Lowest level of an octomino with attractive walls

· · A B
C D E ·
F G H ·

In the union of these 8 unit squares, a particle has the energy ∫|∇ψ|² + ∮αψ², so that ∂ψ/∂n + αψ = 0 on the boundary. Here α = −2 on every wall. Bound the lowest eigenvalue λ, in the continuum. How does λ respond to a change of one wall?

Bounds are rounded outwards (lower ones down, upper ones up). Gaps come from the printed bounds.

A constant ψ gives λ ≤ (−2×14)/8 = −7/2. Along a straight run of squares, the energy per unit probability is at least the lowest level of an interval with the same length and end coefficients.

direction | runs | length | α at the ends | level ≥
along x | AB | 2 | −2, −2 | −4.266
along x | CDE, FGH | 3 | −2, −2 | −4.039
along y | AEH | 3 | −2, −2 | −4.039
along y | B | 1 | −2, −2 | −5.757
along y | CF, DG | 2 | −2, −2 | −4.266

No square's two runs are cheaper than B's, so slicing gives λ ≥ −10.023.

From above, try a piecewise bilinear ψ with these corner values:

 ·  ·  3  2 15
 0  0  0  1 15
 0  0  0  0  ·
 0  0  0  0  ·

Summed over A to H, ∫|∇ψ|² = (28 + 1096 + 0 + 0 + 4 + 0 + 0 + 0)/6 = 188 and ∫ψ² = (94 + 2998 + 0 + 0 + 4 + 0 + 0 + 0)/36 = 86. The integral of ψ² is 1204/3 where α = −2. So λ ≤ −922/129 ≤ −7.147.

Hersch's method gives each shared edge its own number p, and adds p∫ψ² over that edge to the energy on one side and −p∫ψ² on the other, which changes nothing in total. Each square then separates into intervals with these Robin coefficients at their ends (α at walls), and λ is at least the lowest square's level. The table gives each interval's two coefficients and its ground state, with rounded constants and coordinates measured within the square, and adds up the exact levels, each rounded down.

square | x ends: ground state | y ends: ground state | level ≥
A | (−2, −2): cosh(2.40x − 1.2) | (2.4, −2): sinh(1.99y + 1.2) | −5.757 − 3.973 = −9.730
B | (2, −2): exp(2x) | (−2, −2): cosh(2.40y − 1.2) | −4.000 − 5.757 = −9.757
C | (−2, −1.9): cosh(2.36(1−x) − 1.1) | (1.2, −2): cosh(2.02y + 0.68) | −5.570 − 4.073 = −9.643
D | (1.9, −2.3): cosh(2.30x + 1.2) | (2, −2): exp(2y) | −5.311 − 4.000 = −9.311
E | (2.3, −2): sinh(1.99x + 1.3) | (1.9, −2.4): cosh(2.40y + 1.1) | −3.980 − 5.783 = −9.763
F | (−2, −1.4): cosh(2.22(1−x) − 0.74) | (−2, −1.2): cosh(2.18(1−y) − 0.62) | −4.928 − 4.766 = −9.694
G | (1.4, −1.9): cosh(1.91x + 0.93) | (−2, −2): cosh(2.40y − 1.2) | −3.660 − 5.757 = −9.417
H | (1.9, −2): cosh(2.00x + 1.8) | (−2, −1.9): cosh(2.36(1−y) − 1.1) | −4.008 − 5.570 = −9.578

Hence λ ≥ −9.763, set by E. Subdividing tightens this. Each row below uses the optimal p on its grid for the lower bound, and Rayleigh–Ritz with piecewise biquadratic functions for the upper one. Graded parts grow as 1:3:5:… from both ends.

parts per side | numbers p | functions | lower | upper | gap/(−upper) | time
1 | 9 | 47 | −9.756 | −9.639 | 1.2% | 9 ms
2 equal | 50 | 157 | −9.734 | −9.708 | 0.27% | 20 ms
4 graded | 228 | 569 | −9.7251 | −9.7193 | 0.060% | 30 ms
8 graded | 968 | 2161 | −9.7225 | −9.7212 | 0.013% | 0.1 s
16 graded | 3984 | 8417 | −9.72174 | −9.72145 | 0.0030% | 0.4 s

With a single wall changed, the same two methods give these enclosures of λ, for seven of the eight walls.

wall | α | lower | upper
bottom of B | −2 → 0 | −8.403 | −8.402
right of EH | −2 → 0 | −9.715 | −9.714
left of A | −2 → 0 | −9.704 | −9.703
top of CD | −2 → 0 | −9.722 | −9.721
left of CF | −2 → 0 | −9.722 | −9.721
bottom of FGH | −2 → 0 | −9.722 | −9.721
top of AB | −2 → 0 | −8.268 | −8.267